Three-photon Rabi model with a Kerr term: can a converged truncation be trusted?

A doublet (σz = ±1, σ₊ = σ₋† = |↑⟩⟨↓|) couples to an untruncated oscillator a. In units of a's quantum,
H = a†a + 1.5σz + 0.0024a†²a² + 0.04(a³ + a†³)(σ₊ + σ₋).
Among the states that H connects to |1,↓⟩ (one quantum), the lowest level seems to settle when a few are kept. Is that plateau the sector's ground energy?

Bounds are rounded outwards (lower ones down, upper ones up). Gaps and percentages come from the printed numbers, and the percentage for the plateau is rounded up.

a³σ₊ annihilates |1,↓⟩, and a†³σ₊ and a†³σ₋ alternately generate |1,↓⟩, |4,↑⟩, |7,↓⟩, |10,↑⟩, |13,↓⟩, …. In this chain d(n) = ⟨n|H|n⟩ and β(n) = ⟨n−1|H|n⟩², counting sites from 0.
|6j+1,↓⟩: d(2j) = (6j+1) − 1.5 + 0.0024(6j+1)(6j) = 0.0864j² + 6.0144j − 0.5, β(2j) = 0.0016(6j+1)(6j)(6j−1).
|6j+4,↑⟩: d(2j+1) = (6j+4) + 1.5 + 0.0024(6j+4)(6j+3) = 0.0864j² + 6.1008j + 5.5288, β(2j+1) = 0.0016(6j+4)(6j+3)(6j+2).
Thus d = −0.5, 5.5288, 5.6008, 11.716, 11.8744, 18.076, 18.3208, 24.6088, … and β = 0, 0.0384, 0.336, 1.152, 2.7456, 5.376, 9.3024, 14.784, ….

Cut after sites 1, 2, 3, 4, 6 and 8, the chain gives the upper bounds −0.50636271, −0.50642118, −0.50642211, −0.50642212, −0.50642212 and −0.50642212.

Further along, a flat wave of alternating sign has about this energy:
n | (d(n) + d(n+1))/2 | β(n+1) | β(n+2) | mean d minus both √β
2 | 8.6584 | 1.152 | 2.7456 | 5.93
4 | 14.9752 | 5.376 | 9.3024 | 9.61
10 | 34.9624 | 57.4464 | 74.592 | 18.7
20 | 71.7304 | 399.9744 | 459.888 | 30.3
40 | 158.2264 | 2977.1904 | 3200.4 | 47.1
100 | 521.3944 | 44508.5184 | 45843.696 | 96.3
200 | 1472.2744 | 350808.9984 | 356071.056 | 283
400 | 4670.0344 | 2785585.9584 | 2806477.776 | 1326

For any weight q > 0, a link can lower the energy by at most qψ(n)² + (β/q)ψ(n−1)², by a completed square. So H ≥ diag R, with R(n) = d(n) − q(n) − β(n+1)/q(n+1) and q(0) = 0. The weights q(2j) = 0.002(6j+1)(6j) and q(2j+1) = 0.002(6j+4)(6j+3) give
R(2j) = 0.0864j² + 6.0144j − 0.5 − 0.002(6j+1)(6j) − 0.8(6j+2) = 0.0144j² + 1.2024j − 2.1,
R(2j+1) = 0.0864j² + 6.1008j + 5.5288 − 0.002(6j+4)(6j+3) − 0.8(6j+5) = 0.0144j² + 1.2168j + 1.5048.
So the lowest energy is E ≥ R(0) = −2.1.

Now keep up to 6 sites exact. Beyond site 5, R(n) ≥ R(6) = 1.6368 ≥ x = −0.50644, so there the pivots of H − x, eliminated inwards by p(n) = d(n) − x − β(n+1)/p(n+1), are at least q(n). From q(6) = 0.684, rounding down:
p(5): 18.58244 − 9.3024/0.684 → 4.98244
p(4): 12.38084 − 5.376/4.98244 → 11.30185
p(3): 12.22244 − 2.7456/11.30185 → 11.9795
p(2): 6.10724 − 1.152/11.9795 → 6.01107
p(1): 6.03524 − 0.336/6.01107 → 5.97934
p(0): 0.00644 − 0.0384/5.97934 → 0.00001
All are positive, so E ≥ −0.50644. Each row below is a separate certificate, whose pivots keep more digits than the worked ones. With S = d(0) − E ≈ 0.00642:
last site kept | lower (pivots) | upper (chain cut there) | gap/S | time
1 | −0.89 (tail) | −0.50 | 61 | 5 ms
2 | −0.86 | −0.50 | 56 | 4 ms
3 | −0.5064247 | −0.5064221 | 4.0e-4 | 5 ms
4 | −0.50642234 | −0.50642212 | 3.4e-5 | 5 ms
5 | −0.5064221295 | −0.5064221281 | 2.2e-7 | 4 ms
(tail): set by the least R further out.

So the plateau is the lowest level, to within 0.0002% of S. The last trial state peaks on site 0, |1,↓⟩, with ⟨a†a⟩ ≈ 1.00 and ⟨σz⟩ ≈ −0.998 (uncertified). The first bound is short by 24822% of S.